Raising a lower bound a few operators at a time: 5 electrons in 5 orbitals of the cyanomethyl radical with its C2–N bond stretched to 1.35 Å, with one electron removed

The cyanomethyl radical (C₂H₂N, SMILES [CH2]C#N, with its heavy atoms numbered from the left), with its C2–N bond stretched from 1.16 to 1.35 Å. It lies in the yz plane. We keep 5 electrons in 5 localized ROHF/def2-SVP orbitals of the doublet, and freeze the other 16. Filled in the mean field: 1 = πx(C1–C2), 2 = πy(C2–N). Half filled: 3 = px(C1) − px(N). Empty: 4 = πy*(C2–N), 5 = πx*(C1–C2).

Let a_p and b_p remove an up and a down electron from orbital p, and E_pq = a_p†a_q + b_p†b_q. Then H = Σ h_pq E_pq + ½ Σ (pq|rs) (E_pq E_rs − δ_qr E_ps) is defined by these rounded integrals, with h_pq = h_qp and (pq|rs) = (qp|rs) = (rs|pq). Any others are set to zero. That can drop small repulsion integrals, apart from their mean field, which we add to h. With that and the rounding, this H is only a model of the active space. Energies are in millihartree.
h11 = −1823, h22 = −2056, h33 = −1922, h44 = −1788, h55 = −1532, h13 = 201, h15 = 198, h24 = 31, h35 = 102
(11|11) = 433, (11|22) = 328, (11|33) = 310, (11|44) = 382, (11|55) = 444, (22|22) = 504, (22|33) = 463, (22|44) = 491, (22|55) = 361, (33|33) = 555, (33|44) = 433, (33|55) = 346, (44|44) = 533, (44|55) = 418, (55|55) = 478
(12|12) = 8, (13|13) = 61, (14|14) = 10, (15|15) = 116, (23|23) = 19, (24|24) = 150, (25|25) = 8, (34|34) = 12, (35|35) = 72, (45|45) = 15
(11|13) = 33, (11|15) = −29, (11|24) = 68, (11|35) = 38, (22|13) = −74, (22|15) = −65, (22|24) = −57, (22|35) = −73, (33|13) = −93, (33|15) = −13, (33|24) = −111, (33|35) = −108, (44|13) = −49, (44|15) = −84, (44|24) = 8, (44|35) = −48, (55|13) = 21, (55|15) = −37, (55|24) = 62, (55|35) = 30
(12|14) = 6, (12|23) = −7, (12|25) = −4, (12|34) = 4, (12|45) = −10, (13|15) = 38, (13|24) = 47, (13|35) = 59, (14|23) = 2, (14|25) = −8, (14|34) = −3, (14|45) = −8, (15|24) = −42, (15|35) = 25, (23|25) = −4, (23|34) = −14, (23|45) = 7, (24|35) = 65, (25|34) = 5, (25|45) = 6, (34|45) = −5

Here we take one electron away, and keep the same orbitals and geometry.

E₀ is the lowest energy of this finite-basis H for N↑ = 3 up and N↓ = 1 down electrons. Write u_p = a_p†a_p and d_p = b_p†b_p for the occupations. ⟨H⟩ is linear in the moments, the expectation values of normal-ordered products, which make up the reduced density matrices (RDMs). As H is real, we can take the state to be real, so that a product and its adjoint have the same moment. Minimizing ⟨H⟩ over all values of the moments that meet a chosen set of necessary conditions is a semidefinite program, and gives a lower bound (the variational 2-RDM method, or bootstrap).

The N-representability conditions that we impose are:
- Sum rules: ⟨(N↑ − 3)X⟩ = ⟨(N↓ − 1)X⟩ = 0, where X is 1, a_p†a_q or b_p†b_q.
- Box bounds: a product of occupations has a moment between 0 and 1, and any other moment is within ±0.5.
- ⟨A†A⟩ ≥ 0 for each single operator A that is a product of one or two creators or annihilators.
- The square O†O has ⟨O†O⟩ ≥ 0 for every real combination O of the operators in a chosen basis, so that their moment matrix ⟨A†B⟩ is positive semidefinite. It has a block for each way of changing N↑ and N↓: a†a (with b†b and 1), a†b, b†a, aa, ba, bb, a†a†, a†b†, b†b†, a, b, a† and b†. Complete blocks give the P (pair), Q (hole pair) and G (particle–hole) conditions.

This H is small enough to diagonalize, so we do that first. To make a trial state, we take the main kets of the exact lowest state, and optimize and round their amplitudes. This trial state, which we don't normalize, gives an upper bound. In its kets, pq creates the singlet pair a_p†b_q† + a_q†b_p†, pp creates a_p†b_p†, and a lone p creates a_p†.
ψ = 200|11 2 3⟩ − 80|33 1 2⟩ − 39|35 1 2⟩ − 26|55 2 3⟩ + 23|11 3 4⟩ − 22|33 1 4⟩ + 10|33 2 5⟩ + 9|35 1 4⟩ − 8|11 4 5⟩ + 8|22 1 4⟩ − 6|15 3 4⟩ − 5|44 2 3⟩ − 4|22 3 4⟩ − 4|45 1 3⟩ + 3|33 4 5⟩ + 3|55 1 4⟩ − 3|55 3 4⟩
Its energy is U ≈ −5633.188. The orbitals hold 1.77, 0.97, 1.13, 0.03 and 0.10 electrons. By the gap we mean U minus the lower bound, and by a gain or loss a rise or fall of the lower bound. We also solve with complete blocks beforehand, and use that bound and E₀ to judge our progress and decide when to stop.

We start with the operators that come nearest to annihilating ψ, those whose ⟨A†A⟩ in ψ is under 0.1 times its average over all states with this number and spin:
Block a†a: a1†a2, a1†a3, a1†a4, a1†a5, a2†a1, a2†a3, a2†a5, a3†a4, u4, a5†a4, u5, b1†b2, b1†b4, d2, b2†b4, b3†b2, b3†b4, b4†b2, d4, b5†b2, b5†b4
Block a†b: all but a1†b5, a2†b1, a2†b3, a3†b3, a4†b1, a4†b3, a4†b5, a5†b1, a5†b3 and a5†b5
Block b†a: b1†a4, b1†a5, b2†a4, b3†a4, b3†a5, b4†a4, b5†a4, b5†a5
Block aa: a4a2, a4a3, a5a3, a5a4
Block ba: b2a1, b4a1, b2a2, b4a2, b2a3, b4a3, b2a4, b3a4, b4a4, b5a4, b1a5, b2a5, b4a5
Block a†a†: all but a1†a4†, a2†a5†, a3†a4† and a4†a5†
Block a†b†: a1†b1†, a1†b2†, a1†b3†, a1†b4†, a1†b5†, a2†b1†, a2†b2†, a2†b3†, a2†b4†, a2†b5†, a3†b3†
Block b†b†: b1†b3†
Block a: a4, a5
Block b: b2, b4
Block a†: a1†, a2†, a3†
The bound is then −8794.

At each step we look for single operators or small groups that would rule out the current minimizer, and shortlist them, mainly by cheap estimates that use ψ. We try each candidate by solving again, and keep the one that raises the bound most per operator. Those that we show or work through are picked afterwards: the winner, and a sample that favours large gains and violations. Choices are made before rounding, and ties or very near ties are broken arbitrarily. Gains, losses and computed bounds follow from the rounded gaps, so a very small gain or loss shows as zero. Moments, matrix entries, weights and other diagnostics are each rounded from unrounded values, so they can disagree in the last digits, or show as zero when small. Numbers are computed in floating point unless they are called proved. Proved bounds are rounded outwards, and the windows between them come from the printed numbers. By the minimizer we mean the optimal moments, taken near their analytic centre if they aren't unique.

In tables, O combines the new operators, and perhaps some already in the basis, so that its square has a negative average at the minimizer.

Steps 1 to 19, showing only what we keep:
step | gap | add | O | ⟨O†O⟩ | in ψ | gain
1 | 3161 | b1†b3 | b1†b3 + 0.6 a1†a5 + 0.5 u5 | −0.88 | 0.18 | 344
2 | 2817 | a4†a2, d3 | d3 + 0.8 a1†a5 − 0.8 a4†a2 | −1.7 | 0.74 | 545
3 | 2272 | a5†a3 | a5†a3 + 0.9 b1†b3 − 0.9 d3 | −1.2 | 0.84 | 278
4 | 1994 | b3†b5 | b3†b5 + 0.6 a4†a2 + 0.6 u5 | −1.0 | 0.38 | 282
5 | 1712 | u1 | u1 + a1†a5 + 0.8 b1†b3 | −1.1 | 0.69 | 297
6 | 1415 | a2†a4 | a2†a4 + 0.9 b3†b5 | −0.85 | 0.10 | 264
7 | 1151 | b1†b5 | b1†b5 − 0.7 a2†a4 + 0.6 a1†a5 | −1.1 | 0.06 | 309
8 | 842 | a3†a5 | a2†a4 + a3†a5 | −0.84 | 0.10 | 201
9 | 641 | b5†b1 | b5†b1 + 0.7 a1†a5 + 0.6 a1†a3 | −0.90 | 0.65 | 144
10 | 497 | u3 | u3 − 0.9 u1 − 0.9 a2†a4 − 0.9 b3†b5 | −1.7 | 0.13 | 104
11 | 393 | b5†b3 | b5†b3 + 0.7 a1†a3 + 0.7 a1†a5 | −1.1 | 0.21 | 84
12 | 309 | b3†b1 | a3†a5 + b3†b1 + 0.9 a1†a5 | −1.2 | 0.46 | 59
13 | 250.1 | a4†b5 | a4†b5 − 0.7 a3†b2 − 0.7 a5†b4 | −1.4 | 0.06 | 51.6
14 | 198.5 | b2†b3 | b2†b3 − 0.7 b1†b4 + 0.7 b5†b4 | −1.3 | 0.17 | 48.6
15 | 149.9 | b4†b3 | b4†b3 + 0.7 a2†a5 − 0.7 a5†a4 | −1.3 | 0.17 | 38.2
16 | 111.7 | a5†a2 | b1†b4 − b5†b4 − 0.8 a5†a2 | −1.1 | 0.56 | 21.4
17 | 90.3 | a4†b1 | a1†b2 + a3†b2 − 0.9 a4†b1 | −1.2 | 0.54 | 21.0
18 | 69.3 | a5†a1 | b1†b5 + 0.3 a5†a1 | −0.095 | 0.074 | 15.4
19 | 53.9 | d5 | a1†a5 − d5 | −0.91 | 0.024 | 16.8

The dual solution is a certificate: it writes ⟨H⟩ as the bound plus nonnegative terms, such as weighted squares. A term's slack is its value in ψ, so the slacks add up to the gap and show where the bound, or ψ, falls short. In a tight certificate, an operator's square can therefore have a large weight only if the operator nearly annihilates ψ. A certificate's split into squares isn't unique, so squares that we quote in different places can come from different splits. If a square averages to −v at the minimizer, forcing it up to zero should raise the bound by about kv²/2, where k is its stiffness. A new operator often gains more than that, since it allows other squares too. One extra solve gives the stiffness of every square: 1/k = gᵀ(∇²Φ)⁻¹g, where g is the gradient of that average with respect to the independent moments, and Φ = −μ Σ log det is the interior-point solver's barrier, summed over the blocks and scalar inequalities, at the central path's point with μ = gap/200.

Step 20. The gap is 37.1. We try 31 candidates, and show 9.
Slack in each block or other part of the certificate, leaving out any that rounds to zero: box bounds 3.6, single operators 1.8, a†a 27.6, a†b 2.7, b†a 0.1, ba 0.6, a†a† 0.1, a†b† 0.6.
(a) The minimizer has ⟨a2†b5†b2a5⟩ = −0.5 (0.00 in ψ; coefficient 16 in ⟨H⟩, counting every term with this moment), ⟨u5⟩ = 0.08, ⟨d5⟩ = 0.03, ⟨u2u5⟩ = 0.07 and ⟨d2d5⟩ = 0. For O = a2†a5 + b2†b5,
⟨O†O⟩ = [⟨u5⟩ − ⟨u2u5⟩] + [⟨d5⟩ − ⟨d2d5⟩] + 2⟨a2†b5†b2a5⟩ = 0.01 + 0.03 − 1.00 = −0.96, against 0.05 in ψ.
Adding b2†b5 would give the enlarged matrix the lowest eigenvalue −0.69, whose eigenvector's square has stiffness 120, which suggests a gain of 29. It gains 8.8.
(b) The minimizer has ⟨d2⟩ = 0.359 (0.00 in ψ), ⟨u2⟩ = 0.946, ⟨u3⟩ = 0.965, ⟨d3⟩ = 0.099, ⟨u2d3⟩ = 0.099, ⟨u3d2⟩ = 0.345 and ⟨a2†b3†b2a3⟩ = −0.063. For O = a3†b2† + 0.8 a2†b3†,
⟨O†O⟩ = [1 − ⟨u3⟩ − ⟨d2⟩ + ⟨u3d2⟩] + 0.64[1 − ⟨u2⟩ − ⟨d3⟩ + ⟨u2d3⟩] + 1.6⟨a2†b3†b2a3⟩ = 0.021 + 0.035 − 0.101 = −0.045, against 0.045 in ψ.
Adding a3†b2† would give eigenvalue −0.046 and stiffness 390, so we expect 0.4. It gains 0.5.
(c) The minimizer has ⟨u2d2⟩ = 0.33 (0.00 in ψ) and ⟨u5d5⟩ = 0. For O = a2†b2 − a5†b5,
⟨O†O⟩ = [⟨d2⟩ − ⟨u2d2⟩] + [⟨d5⟩ − ⟨u5d5⟩] + 2⟨a2†b5†b2a5⟩ = 0.03 + 0.03 − 1.00 = −0.94, against 0.036 in ψ.
Adding a5†b5 would give eigenvalue −0.48 and stiffness 140, so we expect 16. It gains 5.4.
Gains from other candidates: b4†b5 → 3.3; a1†b5 → 1.2; b2†a5 → 0.4; b5a2 → 5.6; b2b1 and b5b4 → 0.6; b5b1 and b4b2 → 2.0.
We keep b2†b5, which moves an electron from πx*(C1–C2) to πy(C2–N).

Step 21. The gap is 28.26. We try 31 candidates, and show 7.
The off-diagonal moments that lower the minimizer's energy most, relative to ψ, are ⟨u2b1†b3⟩ = −0.15 (−0.31 in ψ; coefficient −148 in ⟨H⟩), ⟨u3b1†b3⟩ = −0.19 (−0.30 in ψ; coefficient −186 in ⟨H⟩) and ⟨a2†b2†b4a4⟩ = −0.06 (0.00 in ψ; coefficient 300 in ⟨H⟩).
The minimizer has ⟨a2†b1†b2a5⟩ = 0.43 (0.00 in ψ; coefficient −8 in ⟨H⟩), ⟨u2⟩ = 0.95, ⟨u5⟩ = 0.08, ⟨u2d2⟩ = 0.25 and ⟨u5d1⟩ = 0.00. For O = b1†a5 + 0.5 b2†a2,
⟨O†O⟩ = [⟨u5⟩ − ⟨u5d1⟩] + 0.25[⟨u2⟩ − ⟨u2d2⟩] − ⟨a2†b1†b2a5⟩ = 0.080 + 0.175 − 0.430 = −0.175, against 0.29 in ψ.
Adding b2†a2 would give eigenvalue −0.15 and stiffness 54, so we expect 0.61. It gains 0.82.
Other candidates:
add | lowest eigenvector of the enlarged matrix | eigenvalue −v | eigenvector's square in ψ | k | kv²/2 | gain
a3†a1 | 0.7 a3†a1 + 0.7 a2†a4 + 0.3 b1†b5 − 0.07 d2 + … | −0.16 | 0.021 | 270 | 3.5 | 5.97
a3†a2 | 0.7 a3†a2 − 0.7 a1†a4 − 0.2 b3†b4 + 0.1 a5†a4 + … | −0.17 | 0.009 | 280 | 4.0 | 6.36
b4†b1 | 0.6 a2†a5 − 0.4 b4†b3 + 0.4 a3†a4 − 0.3 b4†b1 + … | −0.039 | 0.030 | 380 | 0.29 | 0.62
a3†b3 | 0.7 a3†b3 + 0.5 a2†b4 + 0.3 a1†b1 − 0.2 a2†b2 + … | −0.060 | 0.013 | 410 | 0.74 | 1.38
a5†b1 | 0.8 a2†b2 + 0.5 a5†b1 + 0.2 a2†b4 + 0.06 a3†b5 + … | −0.23 | 0.19 | 46 | 1.2 | 1.93
b1a2 | 0.8 b2a5 − 0.5 b1a2 + 0.2 b4a5 + 0.2 b5a4 + … | −0.21 | 0.17 | 47 | 1.0 | 1.98
We keep a3†a2, which moves an electron from πy(C2–N) to px(C1) − px(N).

Step 22. The gap is 21.90. We try 30 candidates, and show 10.
The minimizer has ⟨a2†b1†b2a5⟩ = 0.37 (0.00 in ψ; coefficient −8 in ⟨H⟩), ⟨u5⟩ = 0.06, ⟨d1⟩ = 0.57, ⟨u2u5⟩ = 0.05 and ⟨d1d2⟩ = 0. For O = a2†a5 − 0.5 b2†b1,
⟨O†O⟩ = [⟨u5⟩ − ⟨u2u5⟩] + 0.25[⟨d1⟩ − ⟨d1d2⟩] − ⟨a2†b1†b2a5⟩ = 0.01 + 0.14 − 0.37 = −0.22, against 0.20 in ψ.
Adding b2†b1 would give eigenvalue −0.20 and stiffness 43, so we expect 0.86. It gains 1.80.
Other candidates:
add | eigenvector | −v | in ψ | k | kv²/2 | gain
a3†a1 | 0.6 a3†a1 + 0.6 b1†b5 − 0.3 d3 + 0.3 a2†a4 + … | −0.034 | 0.011 | 680 | 0.39 | 2.59
d1 | 0.4 u5 − 0.4 d2 + 0.4 b3†b5 − 0.4 d1 + … | −0.0089 | 0.0089 | 5700 | 0.23 | 2.02
b4†b1 | 0.7 a2†a5 − 0.3 b4†b3 + 0.3 a5†a4 − 0.3 b4†b1 + … | −0.026 | 0.024 | 450 | 0.15 | 0.52
a1†b5 | 0.8 a1†b5 − 0.5 a3†b1 + 0.2 a1†b1 − 0.2 a2†b4 + … | −0.030 | 0.0082 | 460 | 0.21 | 0.61
a4†b3 | 0.6 a4†b3 + 0.5 a5†b4 − 0.3 a1†b2 + 0.3 a1†b4 + … | −0.048 | 0.014 | 160 | 0.18 | 0.59
a5†b1 | 0.8 a2†b2 + 0.5 a5†b1 + 0.3 a2†b4 − 0.1 a1†b3 + … | −0.18 | 0.15 | 45 | 0.73 | 1.62
b5a3 | 0.9 b2a4 − 0.4 b5a3 − 0.3 b4a2 − 0.1 b4a4 + … | −0.0064 | 0.0042 | 6500 | 0.13 | 0.31
b3b1, b5b1 | 0.7 b3b1 − 0.7 b5b1 | −0.017 | 0 | 6800 | 1.0 | 0.85
a5†b2† | 0.9 a2†b1† − 0.4 a5†b2† − 0.2 a2†b3† + 0.06 a1†b2† + … | −0.12 | 0.16 | 54 | 0.39 | 0.78
We keep a3†a1, which moves an electron from πx(C1–C2) to px(C1) − px(N).

Step 23. The gap is 19.31. We try 30 candidates, and show 7.
Slack by part: box bounds 0.2, single operators 1.2, a†a 15.4, a†b 1.5, ba 0.4, a†a† 0.3, a†b† 0.3.
Terms with most slack, taking at most one from each block: the square of a3†a5 + 0.8 u5 + 0.79 a2†a4 − 0.76 d3 + … with weight 123 has 4.5; the square of a1†b4 + 0.5 a1†b2 + 0.22 a3†b2 − 0.18 a3†b4 + … with weight 65 has 1.1.
The minimizer has ⟨b1†b4†b3b2⟩ = −0.016 (0.000 in ψ; coefficient −86 in ⟨H⟩), ⟨d2b3†b5⟩ = −0.014 (0.000 in ψ; coefficient −138 in ⟨H⟩), ⟨d1d4⟩ = 0, ⟨d2d3⟩ = 0, ⟨d2d5⟩ = 0 and ⟨b1†b4†b5b2⟩ = 0.004. For O = b3b2 + 0.7 b4b1 + 0.6 b5b2,
⟨O†O⟩ = ⟨d2d3⟩ + 0.49⟨d1d4⟩ + 0.36⟨d2d5⟩ + 1.4⟨b1†b4†b3b2⟩ + 1.2⟨d2b3†b5⟩ + 0.84⟨b1†b4†b5b2⟩ = 0.000 + 0.000 + 0.000 − 0.022 − 0.017 + 0.003 = −0.036, against 0 in ψ.
Adding b4b1, b3b2 and b5b2 would give eigenvalue −0.019 and stiffness 2200, so we expect 0.40. They gain 0.87.
Other candidates:
add | eigenvector | −v | in ψ | k | kv²/2 | gain
b2†b1 | 0.8 a2†a5 − 0.5 b2†b1 − 0.2 b2†b3 + 0.1 a3†a2 + … | −0.25 | 0.14 | 37 | 1.2 | 1.97
a2†b3 | 0.8 a2†b3 + 0.5 a2†b5 + 0.3 a1†b4 + 0.2 a1†b2 + … | −0.044 | 0.0052 | 430 | 0.42 | 0.78
a5†b1 | 0.8 a2†b2 + 0.5 a5†b1 + 0.2 a2†b4 − 0.1 a3†b1 + … | −0.22 | 0.18 | 38 | 0.92 | 1.65
b1a2 | 0.8 b2a5 − 0.5 b1a2 + 0.2 b4a5 + 0.2 b5a4 + … | −0.21 | 0.17 | 37 | 0.82 | 1.56
b1a3 | 0.8 b2a4 − 0.4 b4a4 + 0.3 b1a5 + 0.1 b1a3 + … | −0.010 | 0.010 | 2200 | 0.11 | 0.24
a5†b2† | 0.9 a2†b1† − 0.4 a5†b2† − 0.2 a2†b3† + 0.04 a2†b5† + … | −0.16 | 0.20 | 43 | 0.55 | 0.77
We keep b2†b1, which moves an electron from πx(C1–C2) to πy(C2–N).

Step 24. The gap is 17.34. We try 30 candidates, and show 10.
The minimizer has ⟨u5d3⟩ = 0.004 (0.033 in ψ), ⟨a3†b3†b2a4⟩ = 0.039 (0.012 in ψ; coefficient −28 in ⟨H⟩), ⟨a4†b2†b3a5⟩ = −0.009 (0.007 in ψ; coefficient 14 in ⟨H⟩), ⟨u3d3⟩ = 0.10, ⟨u4d2⟩ = 0.00 and ⟨d3a3†a5⟩ = 0.054. For O = b3a5 + 0.8 b2a4 − 0.6 b3a3,
⟨O†O⟩ = ⟨u5d3⟩ + 0.64⟨u4d2⟩ + 0.36⟨u3d3⟩ + 1.6⟨a4†b2†b3a5⟩ − 1.2⟨d3a3†a5⟩ − 0.96⟨a3†b3†b2a4⟩ = 0.004 + 0.000 + 0.036 − 0.014 − 0.065 − 0.037 = −0.076, against 0.014 in ψ.
Adding b3a3 and b3a5 would give eigenvalue −0.057 and stiffness 410, so we expect 0.67. They gain 1.14, and separately they gain 0.40 and 0.14.
Other candidates:
add | eigenvector | −v | in ψ | k | kv²/2 | gain
1 | 0.4 u5 + 0.4 b3†b5 + 0.3 u1 − 0.5 + … | −0.016 | 0.010 | 3700 | 0.47 | 1.54
u2 | 0.5 u2 − 0.4 b3†b5 − 0.3 u1 − 0.3 u5 + … | −0.047 | 0.015 | 370 | 0.41 | 1.54
a2†b1 | 0.7 a2†b1 + 0.6 a3†b2 − 0.2 a1†b2 − 0.1 a4†b1 + … | −0.053 | 0.0012 | 300 | 0.42 | 1.31
a2†b3 | 0.8 a2†b3 + 0.4 a2†b5 + 0.3 a1†b4 − 0.3 a3†b4 + … | −0.045 | 0.0051 | 470 | 0.48 | 0.87
b1a3, b3a3, b3a5 | 0.7 b3a5 − 0.4 b4a4 + 0.4 b2a4 − 0.2 b3a3 + … | −0.062 | 0.0061 | 340 | 0.65 | 1.84
b1a3, b3a5 | 0.8 b3a5 − 0.4 b4a4 + 0.4 b2a4 + 0.2 b1a3 + … | −0.056 | 0.0040 | 300 | 0.47 | 1.42
b3a5 | 0.7 b3a5 − 0.5 b4a4 + 0.3 b1a5 + 0.3 b2a4 + … | −0.025 | 0.017 | 260 | 0.08 | 0.14
b5a5 | 0.7 b5a5 + 0.5 b4a4 + 0.4 b2a4 − 0.2 b1a5 + … | −0.018 | 0.011 | 2300 | 0.37 | 0.70
b3b1, b5b1 | 0.7 b3b1 − 0.7 b5b1 | −0.013 | 0 | 6900 | 0.58 | 0.50
We keep the constant.

Step 25. The gap is 15.80. We try 29 candidates, and show 8.
The minimizer has ⟨a2†b2†b4a4⟩ = −0.06 (0.00 in ψ; coefficient 300 in ⟨H⟩) and ⟨a2†b1†b4a5⟩ = 0.08 (0.02 in ψ; coefficient −16 in ⟨H⟩). For A = a2†b4, B = a4†b2 and C = a5†b1,
⟨A†A⟩ = ⟨d4⟩ − ⟨u2d4⟩ = 0.017
⟨A†B⟩ = −⟨a2†b2†b4a4⟩ = 0.061, ⟨B†B⟩ = ⟨d2⟩ − ⟨u4d2⟩ = 0.24
⟨A†C⟩ = −⟨a2†b1†b4a5⟩ = −0.085, ⟨B†C⟩ = −⟨a4†b1†b2a5⟩ = −0.04, ⟨C†C⟩ = ⟨d1⟩ − ⟨u5d1⟩ = 0.56
So O = A − 0.2B + 0.1C has ⟨O†O⟩ = −0.0076, against 0.0050 in ψ.
Adding a5†b1 would give eigenvalue −0.012 and stiffness 1800, so we expect 0.13. It gains 0.33.
Other candidates:
add | eigenvector | −v | in ψ | k | kv²/2 | gain
b4†b5 | 0.7 a2†a5 + 0.7 b4†b5 + 0.2 a5†a4 − 0.2 b4†b3 + … | −0.060 | 0.019 | 200 | 0.36 | 1.14
a1†b5 | 0.7 a1†b5 − 0.5 a2†b4 + 0.2 a4†b2 − 0.2 a3†b5 + … | −0.029 | 0.0095 | 1200 | 0.50 | 0.78
a1†b5, a5†b1 | 0.7 a1†b5 − 0.6 a2†b4 − 0.2 a5†b1 + 0.2 a4†b2 + … | −0.057 | 0.0090 | 890 | 1.4 | 3.15
a2†b1 | 0.7 a2†b1 + 0.6 a3†b2 − 0.2 a1†b2 − 0.1 a4†b1 + … | −0.050 | 0.0012 | 330 | 0.41 | 1.05
b5a2 | 0.7 b4a5 + 0.7 b5a2 + 0.1 b5a4 + 0.1 b4a1 + … | −0.058 | 0.013 | 170 | 0.29 | 0.44
b3b1, b5b1 | 0.7 b3b1 − 0.7 b5b1 | −0.012 | 0 | 7700 | 0.55 | 0.42
b5b1, b5b3 | 0.7 b5b1 − 0.7 b5b3 | −0.0075 | 0 | 18000 | 0.51 | 0.77
We keep a1†b5 and a5†b1. To see why a1†b5 and a5†b1 go together, note that a1†b5|55 2 3⟩ = −a5†b1|11 2 3⟩. These kets have amplitudes −26 and 200 in ψ, so they cancel in a1†b5 − 0.13 a5†b1. Its square averages to less than 0.00001 in ψ, against 0.013 for a1†b5 alone. The new certificate has a5†b1 in the square of a1†b5 + 0.23 a1†b3 + 0.22 a3†b1 − 0.19 a5†b1 + …, with weight 138, and its cross terms with a5†b1 supply 51 of the coefficient 232 of ⟨a1†b1†b5a5⟩ in ⟨H⟩.

Step 26. The gap is 12.65. We try 30 candidates.
Terms with most slack: the square of u1 + 0.94 a3†a5 + 0.88 a2†a4 − 0.83 d3 + … with weight 144 has 2.9; the square of a4†b5 + 0.59 a1†b4 + 0.28 a1†b2 − 0.27 a5†b4 + … with weight 53 has 1.0.
As a check, we then solve for each operator not yet in block a†a, with these gains: u2 → 0.00; a4†a1 → 0.18; a4†a3 → 0.22; a4†a5 → 0.58; d1 → 0.00; b4†b1 → 0.19; b4†b5 → 0.59.
And for each not yet in block a†b: a2†b1 → 1.02; a2†b3 → 0.45; a3†b3 → 0.53; a4†b3 → 0.27; a5†b3 → 0.16; a5†b5 → 0.27.
And for each not yet in block ba: b1a1 → 0.42; b3a1 → 0.01; b5a1 → 0.58; b1a2 → 0.07; b3a2 → 0.12; b5a2 → 0.12; b1a3 → 0.12; b3a3 → 0.20; b5a3 → 0.13; b1a4 → 0.16; b3a5 → 0.23; b5a5 → 0.29.
And for each not yet in block a†a†: a1†a4† → 0.00; a2†a5† → 0.01; a3†a4† → 0.02; a4†a5† → 0.20.
And for each not yet in block a†b†: a3†b1† → 0.14; a3†b2† → 0.00; a3†b4† → 0.00; a3†b5† → 0.02; a4†b1† → 0.00; a4†b2† → 0.02; a4†b3† → 0.00; a4†b4† → 0.05; a4†b5† → 0.00; a5†b1† → 0.01; a5†b2† → 0.00; a5†b3† → 0.00; a5†b4† → 0.00; a5†b5† → 0.06.
The best of these is also the best of our candidates. We keep a2†b1, which moves an electron from πx(C1–C2) to πy(C2–N) and flips its spin. The new certificate has a2†b1 in the square of a4†b5 − 0.74 a2†b1 − 0.43 a5†b4 + 0.27 a4†b1 + …, with weight 54, and its cross terms with a2†b1 supply 22 of the coefficient 136 of ⟨d1a2†a4⟩ in ⟨H⟩.

Step 27. The gap is 11.63. We try 31 candidates, and show 9.
The minimizer has ⟨a4†b1†b2a5⟩ = 0.056 (0.00 in ψ; coefficient −20 in ⟨H⟩), ⟨u4d1⟩ = 0.024 and ⟨u5d2⟩ = 0.036. For O = b1a4 − 0.9 b2a5,
⟨O†O⟩ = ⟨u4d1⟩ + 0.81⟨u5d2⟩ − 1.8⟨a4†b1†b2a5⟩ = 0.024 + 0.029 − 0.101 = −0.048, against 0.012 in ψ.
Adding b1a4 would give eigenvalue −0.033 and stiffness 670, so we expect 0.36. It gains 0.20.
Other candidates:
add | eigenvector | −v | in ψ | k | kv²/2 | gain
a4†a5 | 0.5 a4†a5 + 0.4 b2†b5 − 0.4 a2†a5 − 0.3 b3†b4 + … | −0.013 | 0.018 | 760 | 0.06 | 0.43
b4†b1 | 0.6 a1†a4 − 0.4 a5†a4 + 0.3 b4†b3 + 0.2 b4†b1 + … | −0.0071 | 0.012 | 1100 | 0.03 | 0.18
a2†b3 | 0.8 a2†b3 + 0.4 a2†b1 − 0.3 a3†b2 + 0.2 a1†b2 + … | −0.034 | 0.0010 | 840 | 0.49 | 0.74
b3†a3 | 0.8 b1†a5 + 0.5 b2†a4 − 0.2 b5†a5 − 0.1 b3†a3 + … | −0.0069 | 0.020 | 850 | 0.02 | 0.01
b5a5 | 0.7 b2a4 + 0.6 b5a5 + 0.4 b4a4 − 0.2 b1a5 + … | −0.0065 | 0.0081 | 3200 | 0.07 | 0.18
b3b1, b5b1 | 0.7 b3b1 − 0.7 b5b1 | −0.0072 | 0 | 7700 | 0.20 | 0.20
b4b1, b3b2, b5b4 | 0.7 b3b2 + 0.6 b4b1 + 0.3 b5b4 | −0.015 | 0 | 2600 | 0.29 | 0.30
a4†a5† | 0.8 a2†a3† + 0.6 a1†a2† + 0.09 a4†a5† | −0.0076 | 0.0016 | 6000 | 0.17 | 0.17
We keep a2†b3, which moves an electron from px(C1) − px(N) to πy(C2–N) and flips its spin. Note that a2†b3|33 1 4⟩ = −a4†b1|11 2 3⟩. These kets have amplitudes −22 and 200 in ψ, so they cancel in a2†b3 − 0.11 a4†b1. Its square averages to 0.0017 in ψ, against 0.011 for a2†b3 alone. The new certificate has a2†b3 in the square of a2†b3 + 0.19 a4†b5 + 0.16 a2†b1 − 0.11 a4†b1 + 0.04 a1†b2 + …, with weight 52, and its cross terms with a2†b3 supply −4.4 of the coefficient −14 of ⟨a1†b3†b2a2⟩ in ⟨H⟩.

Step 28. The gap is 10.89. We try 31 candidates, and show 9.
Slack by part: a†a 8.8, a†b 1.7, ba 0.3, a†a† 0.1.
The minimizer has ⟨d1⟩ = 0.64 (0.78 in ψ). For A = a2†b1, B = a4†b5 and C = a4†b3,
⟨A†A⟩ = ⟨d1⟩ − ⟨u2d1⟩ = 0.009
⟨A†B⟩ = −⟨a2†b5†b1a4⟩ = −0.008, ⟨B†B⟩ = ⟨d5⟩ − ⟨u4d5⟩ = 0.023
⟨A†C⟩ = −⟨a2†b3†b1a4⟩ = −0.044, ⟨B†C⟩ = ⟨b3†b5⟩ − ⟨u4b3†b5⟩ = 0.058, ⟨C†C⟩ = ⟨d3⟩ − ⟨u4d3⟩ = 0.113
So O = A − 0.9B + 0.7C has ⟨O†O⟩ = −0.037, against 0.0093 in ψ.
Adding a4†b3 would give eigenvalue −0.031 and stiffness 450, so we expect 0.22. It gains 1.40.
Other candidates:
add | eigenvector | −v | in ψ | k | kv²/2 | gain
a4†a3 | 0.8 a2†a5 + 0.3 b1†b4 + 0.3 b2†b3 − 0.1 a4†a3 + … | −0.0091 | 0.014 | 5300 | 0.22 | 0.32
a3†b3 | 0.7 a3†b3 − 0.5 a2†b2 + 0.3 a3†b1 − 0.2 a5†b1 + … | −0.037 | 0.0042 | 730 | 0.50 | 0.82
b1a1, b5a5 | 0.7 b5a5 + 0.6 b2a4 + 0.4 b4a4 + 0.2 b1a1 + … | −0.030 | 0.0046 | 2700 | 1.2 | 1.45
b1a3, b3a3, b3a5 | 0.7 b3a5 + 0.5 b2a4 + 0.3 b1a5 − 0.3 b4a4 + … | −0.053 | 0.0068 | 560 | 0.79 | 2.00
b3a3 | 0.7 b2a4 − 0.4 b4a4 − 0.4 b3a3 + 0.4 b1a5 + … | −0.020 | 0.011 | 1700 | 0.34 | 0.55
b5a3 | 0.9 b2a4 − 0.4 b5a3 − 0.2 b4a2 − 0.08 b4a4 + … | −0.0074 | 0.0042 | 9300 | 0.25 | 0.35
b1a4 | 0.7 b1a4 − 0.7 b2a5 − 0.2 b5a4 − 0.1 b4a5 + … | −0.033 | 0.0076 | 720 | 0.39 | 0.21
a4†a5† | 0.8 a2†a3† + 0.6 a1†a2† + 0.1 a4†a5† | −0.0081 | 0.0020 | 8100 | 0.27 | 0.25
We keep a4†b3, which moves an electron from px(C1) − px(N) to πy*(C2–N) and flips its spin. Note that a4†b5|35 1 2⟩ = a4†b3|33 1 2⟩. These kets have amplitudes −39 and −80 in ψ, so they cancel in a4†b5 − 0.49 a4†b3. Its square averages to 0.016 in ψ, against 0.042 for a4†b5 alone. The new certificate has a4†b3 in the square of a2†b1 − 0.66 a4†b5 + 0.59 a4†b3 − 0.37 a2†b5 + …, with weight 71, and its cross terms with a4†b3 supply 31 of the coefficient 130 of ⟨a2†b3†b5a4⟩ in ⟨H⟩.

Step 29. The gap is 9.49. We try 31 candidates, and show 10.
add | eigenvector | −v | in ψ | k | kv²/2 | gain
a3†b3 | 0.7 a3†b3 − 0.6 a2†b2 + 0.3 a3†b1 − 0.2 a5†b1 + … | −0.048 | 0.0022 | 870 | 1.0 | 1.21
a5†b3 | 0.6 a2†b4 − 0.4 a5†b3 + 0.4 a1†b1 + 0.3 a3†b5 + … | −0.010 | 0.0012 | 2000 | 0.10 | 0.31
b1a1 | 0.8 b2a4 + 0.6 b4a4 + 0.3 b1a5 + 0.1 b1a1 + … | −0.0089 | 0.0066 | 6200 | 0.25 | 0.50
b1a1, b5a5 | 0.7 b5a5 + 0.6 b2a4 + 0.4 b4a4 + 0.2 b1a1 + … | −0.030 | 0.0045 | 2500 | 1.1 | 1.31
b3a1 | 0.8 b2a4 + 0.5 b4a4 − 0.2 b3a1 − 0.2 b4a2 + … | −0.0054 | 0.0039 | 11000 | 0.16 | 0.35
b3a3, b3a5 | 0.6 b3a5 + 0.5 b2a4 − 0.4 b3a3 + 0.4 b1a5 + … | −0.034 | 0.0046 | 1000 | 0.58 | 1.23
b1a4 | 0.7 b1a4 − 0.7 b2a5 − 0.2 b5a4 − 0.2 b4a5 + … | −0.034 | 0.0081 | 690 | 0.40 | 0.26
b4b1, b3b2 | 0.7 b4b1 + 0.7 b3b2 | −0.012 | 0 | 4100 | 0.30 | 0.39
a3†a4† | 0.8 a2†a3† + 0.5 a1†a2† + 0.2 a3†a4† | −0.0020 | 0.0018 | 10000 | 0.02 | 0.03
a4†a5† | 0.8 a2†a3† + 0.5 a1†a2† + 0.09 a4†a5† | −0.0080 | 0.0017 | 9200 | 0.29 | 0.31
We keep a3†b3, which flips the spin in px(C1) − px(N). Note that a3†b3|35 1 2⟩ = −a5†b1|11 2 3⟩. These kets have amplitudes −39 and 200 in ψ, so they cancel in a3†b3 − 0.2 a5†b1. Its square averages to 0.00039 in ψ, against 0.031 for a3†b3 alone. The new certificate has a3†b3 in the square of a3†b3 + 0.83 a1†b5 + 0.61 a3†b1 − 0.37 a5†b1 + …, with weight 30, and its cross terms with a3†b3 supply −36 of the coefficient −186 of ⟨u3b1†b3⟩ in ⟨H⟩.

With 31 operators added, the bound is −5641.47 and the gap is 8.28. We stop here to keep the program small.

To judge what completing one block would gain, we can add up kv²/2 over the negative eigenvectors that it would have at the last minimizer:
block | lowest eigenvalue | Σ kv²/2 | gain
a†a | −0.018 | 0.33 | 1.29
a†b | −0.019 | 0.11 | 0.55
b†a | −0.016 | 0.16 | 0.09
aa | 0.0072 | 0 | 0.00
ba | −0.055 | 3.2 | 6.15
bb | −0.010 | 0.25 | 0.91
a†a† | −0.0061 | 0.15 | 0.32
a†b† | 0.0039 | 0 | 0.00
b†b† | 0.068 | 0 | 0.00
Completing every block, which gives all of P, Q and G, would leave a gap of 1.557. Adding the T1 and T2 conditions as well, ⟨O†O + OO†⟩ ≥ 0 for every cubic O, would leave 0.144.

To see which of the first 18 choices still matter, we take each out of the final basis in turn:
operators | gain when added | loss if removed now
b1†b3 | 344 | 78.4
a4†a2, d3 | 545 | 149.5
a5†a3 | 278 | 8.60
b3†b5 | 282 | 45.6
u1 | 297 | 9.84
a2†a4 | 264 | 36.0
b1†b5 | 309 | 123.5
a3†a5 | 201 | 114.7
b5†b1 | 144 | 15.79
u3 | 104 | 0.99
b5†b3 | 84 | 15.94
b3†b1 | 59 | 12.06
a4†b5 | 51.6 | 28.9
b2†b3 | 48.6 | 3.80
b4†b3 | 38.2 | 0.79
a5†a2 | 21.4 | 6.63
a4†b1 | 21.0 | 13.44
a5†a1 | 15.4 | 4.77

A cheaper search takes the candidate with the highest score per operator at each step, without trying the others. Let −v be the lowest eigenvalue that the candidate's block would have at the minimizer, and s the average in ψ of that eigenvector's square. From the same start, each score picks up to 13 operators, and stops sooner if it finds no candidate that fits. These are its picks, and the gap after each:
By the violation v: a3†b3 → 2887; a5†b1 → 2674; a5†b5 → 2322; a5†b3 → 2041; a4†b3 → 1933; a4†b1 → 1797; a4†b5 → 1545; a1†b5 → 1205; a2†b1 → 903; a2†b3 → 745; a3†a2 → 604; b2†b5 → 600; a4†a5† → 510.
By the relative violation v/(v + s): a2†b1 → 3151; a2†b3 → 3143; a1†b5 → 2988; a3†b3 → 2651; a3†a4† → 2421; a4†b5 → 2209; b1a4 → 2164; a5†b5 → 1843; b3a5 → 1831; a5†b3 → 1489; b2†b5 → 1485; a4†b3 → 1226; b1†b5 → 1160.
By their product v²/(v + s): a3†b3 → 2887; a5†b5 → 2572; a5†b3 → 2259; a4†b3 → 2151; a4†b5 → 1989; a4†b1 → 1787; a5†b1 → 1545; a1†b5 → 1205; a2†b1 → 903; a3†a4† → 817; a2†b3 → 555; b2†b5 → 551; a2†a5† → 493.
The search above left 250.1 after 13 operators.

The sum-of-squares certificate for the conditions that we chose, rounded to rational numbers and verified in exact arithmetic, proves E₀ ≥ −5641.48. These are some of its main squares:
weight | operator | slack
254 | b1†b5 + 0.44 a1†a5 − 0.37 a2†a4 − 0.31 d5 + … | 0.8
173 | a2†a4 − 0.91 d3 − 0.61 d2 + 0.59 b2†b4 + … | 1.5
137 | a1†a5 − 0.36 b2†b4 + 0.3 a1†a3 + 0.29 b5†b1 + … | 0.9
100 | a3†a5 + 0.66 u1 + 0.52 a1†a3 − 0.42 + … | 0.8
92 | a2†b1 − 0.63 a4†b5 + 0.58 a4†b3 + 0.17 a5†b4 + … | 0.4
33 | b3†b5 + 0.92 u5 + 0.73 u1 − 1.54 + … | 0.4
Since a1†a5 takes an electron from the nearly empty πx*(C1–C2), it nearly annihilates ψ, and its square averages to only 0.016 there.

With the trial state, we have proved −5641.48 ≤ E₀ ≤ −5633.18, a window of 8.30. Our earlier diagonalization gave E₀ ≈ −5633.33, so the lower bound is off by 8.15 and the upper by 0.15.